Inner projections for two particles on a sphere around a magnetic monopole, with softened dipolar repulsion

Two charged particles on a sphere that is pierced evenly by one flux quantum have H = ½(π₁² + π₂²) + V, with V = 5/(1 + r³) along the chord r, for unit radius. The π are kinetic momenta, every Landau level is kept, and there is no Zeeman term. E is the second level with total angular momentum 0, whose states are spatially antisymmetric.

Bounds are rounded outwards (lower ones down, upper ones up). Gaps come from the printed numbers.

Write the state as f(r) times the free state in the lowest Landau level. On f, H = 1/2 + K + V, and means ⟨…⟩ have the weight r³ on [0, 2]. Here Krᵏ = ¼k(k + 4) rᵏ − k(k + 2) rᵏ⁻², so Kr² = −8 + 3r² and Kr³ = −15r + (21/4)r³. Its levels are 0, 3, 8, 15, … ⟨Krᵏ⟩ = 0 and ⟨r⟩ = 8/5 give ⟨r²⟩ = 8/3, ⟨r³⟩ = 32/7, ⟨r⁴⟩ = 8, ⟨r⁵⟩ = 128/9, ⟨r⁶⟩ = 128/5, ⟨r⁷⟩ = 512/11, ⟨r⁸⟩ = 256/3 and ⟨r⁹⟩ = 2048/13.

Schwarz's inequality gives V ≥ |g⟩⟨g|/⟨g²/V⟩ for any g. Choosing g = (K − ε)f makes this weaker repulsion solvable: it lifts as many of K's levels above ε as the quadratic form G = ⟨fg⟩ + ⟨g²/V⟩ has negative directions. Try f = 1 − (3/8)r², with Kf = 3 − (9/8)r² and 1/V = (1 + r³)/5:
⟨f²⟩ = ⟨1 − (3/4)r² + (9/64)r⁴⟩ = 1 − 2 + 9/8 = 1/8
⟨(1 + r³)f²⟩ = ⟨1 − (3/4)r² + r³ + (9/64)r⁴ − (3/4)r⁵ + (9/64)r⁷⟩ = 1063/1848.
So G = (1063/9240)(ε − 3)² − (1/8)(ε − 3), negative from 3.000 to 4.087. Hence E − 1/2 ≥ 4.086.

At ε = 4.719, one of two levels must be lifted:
f = 1 + 0.396r² − 0.43r³
g = −7.887 + 6.45r − 0.680724r² − 0.22833r³
⟨fg⟩ ≈ −0.5288250
⟨g²/V⟩ ≈ 0.5287877.
G ≈ −0.0000373 < 0, so E − 1/2 ≥ 4.719. Bazley's projection on 2, 3, 4, 8 and 16 of K's eigenfunctions gives 4.406, 4.701, 4.72100, 4.7216051 and 4.721613626.

Building f from the first n of 1, r², r³, …, with Rayleigh–Ritz in the same, encloses E − 1/2. Gaps are relative to V's shift of this level, about 1.72.
n | lower | upper | gap | time
3 | 4.7193 | 4.7220 | 0.16% | 10 ms
4 | 4.7193 | 4.7219 | 0.15% | 10 ms
6 | 4.721600 | 4.721615 | 0.00087% | 20 ms
8 | 4.72161281 | 4.72161365 | 4.9×10⁻⁵% | 30 ms
12 | 4.7216136258 | 4.7216136272 | 8.1×10⁻⁸% | 80 ms
So, with Bazley's lower bound, 5.221613626 ≤ E ≤ 5.2216136272.